Ising chain, with J₁, J₂, J₃, K and h

An infinite chain has spins σ = ±1. The energy is the sum over i of w = J₁σᵢ₋₁σᵢ + J₂σᵢ₋₂σᵢ + J₃σᵢ₋₃σᵢ + Kσᵢ₋₃σᵢ₋₂σᵢ₋₁σᵢ − hσᵢ. Bound the least energy per site, E₀, over all sequences, for (J₁, J₂, J₃, K, h) = (6, 4, 2, 5, 6), (1, 2, 2, −1, 7) and (2, 2, 1, −2, 5).

A sequence is a walk v → v′ on 8 states, the last three symbols, and w(x) is the cost of appending x. For any function u, u(v′) − u(v) telescopes, so E₀ ≥ min [w + u(v′) − u(v)] over all steps. Any cycle's mean cost is an upper bound, and the best u reaches the minimum mean cycle.

For (6, 4, 2, 5, 6), no step is cheaper than appending + to −−−, so E₀ ≥ −6 − 4 − 2 − 5 − 6 = −23.

v | w(+) | w(−)
+++ | 11 | −11
++− | −11 | 11
+−+ | −7 | 7
+−− | −9 | 9
−++ | −3 | 3
−+− | −5 | 5
−−+ | −1 | 1
−−− | −23 | 23

Write the state as abd. A linear program finds the best polynomial u of each degree.
Karp's algorithm finds the cycle (+++−), which gives E₀ ≤ −8. Gaps are relative to the full range of the energy per site, from the minimum to the maximum mean cycle, 31.
Degree 1, 3 coefficients: u = 3d gives E₀ ≥ −17, a gap of 29%.
Degree 2, 6 coefficients: u = (6d − 2a − 3ad − 6bd)/2 gives E₀ ≥ −8. Then no excess Δ = w + u(v′) − u(v) + 8 is negative:

v | u | Δ(+) | Δ(−)
+++ | −5/2 | 19 | 0
++− | 1/2 | 0 | 13
+−+ | 7/2 | 0 | 11
+−− | −11/2 | 13 | 16
−++ | 5/2 | 0 | 9
−+− | −1/2 | 7 | 8
−−+ | 17/2 | 1 | 0
−−− | −13/2 | 0 | 31

Δ vanishes along ++− → +−+ → −++ → +++ → ++−, which repeats (+++−), so E₀ = (−2K − h)/2 = −8. No other cycle ties. A cheapest fault, …(+++−) ++− (+++−)…, pays 9 on −++ → ++−. Now vary J₃ alone. As E₀ is concave, certificates at the crossings and limits (not shown) prove the whole table.

a ground state | E₀ | range
(++−) | J₃ − 7 | J₃ ≤ −1
(+++−) | −8 | −1 ≤ J₃ ≤ 7
(+++−−−) | −1 − J₃ | J₃ ≥ 7

For (1, 2, 2, −1, 7), no step is cheaper than appending + to −−+, so E₀ ≥ 1 − 2 − 2 − 1 − 7 = −11.

v | w(+) | w(−)
+++ | −3 | 3
++− | −3 | 3
+−+ | −5 | 5
+−− | −9 | 9
−++ | −5 | 5
−+− | −9 | 9
−−+ | −11 | 11
−−− | −11 | 11

Karp's algorithm finds the cycle (+++−−), which gives E₀ ≤ −19/5. Gaps are relative to the full range, 74/5.
Degree 1, 3 coefficients: u = (8a + 16b + 19d)/5 gives E₀ ≥ −23/5, a gap of 5.4%.
Degree 2, 6 coefficients: u = (17a + 35b + 44d − ab − 10ad)/10 gives E₀ ≥ −19/5. Then no excess Δ = w + u(v′) − u(v) + 19/5 is negative:

v | u | Δ(+) | Δ(−)
+++ | 17/2 | 4/5 | 0
++− | 17/10 | 4/5 | 0
+−+ | 17/10 | 22/5 | 18/5
+−− | −51/10 | 0 | 36/5
−++ | 73/10 | 0 | 16/5
−+− | −7/2 | 0 | 56/5
−−+ | 1/10 | 0 | 56/5
−−− | −107/10 | 18/5 | 74/5

Δ vanishes along +−− → −−+ → −++ → +++ → ++− → +−−, which repeats (+++−−), so E₀ = (J₁ − 3J₂ − 3J₃ + K − h)/5 = −19/5. No other cycle ties. A cheapest fault, …(+++−−) ++++−− (+++−−)…, pays 4/5 on +++ → +++. Now vary h ≥ 0 alone.

a ground state | E₀ | range
(++−−) | −3 | 0 ≤ h ≤ 3
(+++−−) | (−12 − h)/5 | 3 ≤ h ≤ 8
(+) | 4 − h | h ≥ 8

For (2, 2, 1, −2, 5), no step is cheaper than appending + to +−−, so E₀ ≥ −2 − 2 + 1 − 2 − 5 = −10.

v | w(+) | w(−)
+++ | −2 | 2
++− | −2 | 2
+−+ | −2 | 2
+−− | −10 | 10
−++ | 0 | 0
−+− | −8 | 8
−−+ | −8 | 8
−−− | −8 | 8

Karp's algorithm finds the cycle (++−−), which gives E₀ ≤ −4. Gaps are relative to the full range, 12.
Degree 1, 3 coefficients: u = (a + 6b + 11d)/4 gives E₀ ≥ −5, a gap of 8.3%.
Degree 2, 6 coefficients: u = (2a + 5b + 7d + ab − 3ad)/2 gives E₀ ≥ −4. Then no excess Δ = w + u(v′) − u(v) + 4 is negative:

v | u | Δ(+) | Δ(−)
+++ | 6 | 2 | 2
++− | 2 | 0 | 0
+−+ | 0 | 8 | 2
+−− | −4 | 0 | 10
−++ | 6 | 4 | 0
−+− | −4 | 0 | 12
−−+ | 2 | 0 | 6
−−− | −8 | 6 | 12

Δ vanishes along +−− → −−+ → −++ → ++− → +−−, which repeats (++−−), so E₀ = K − J₂ = −4. No other cycle ties. A cheapest fault, …(++−−) +++−− (++−−)…, pays 4 on −++ → +++ and 2 on +++ → ++−, or 6 in all. Now vary h ≥ 0 alone.

a ground state | E₀ | range
(++−−) | −4 | 0 ≤ h ≤ 7
(+) | 3 − h | h ≥ 7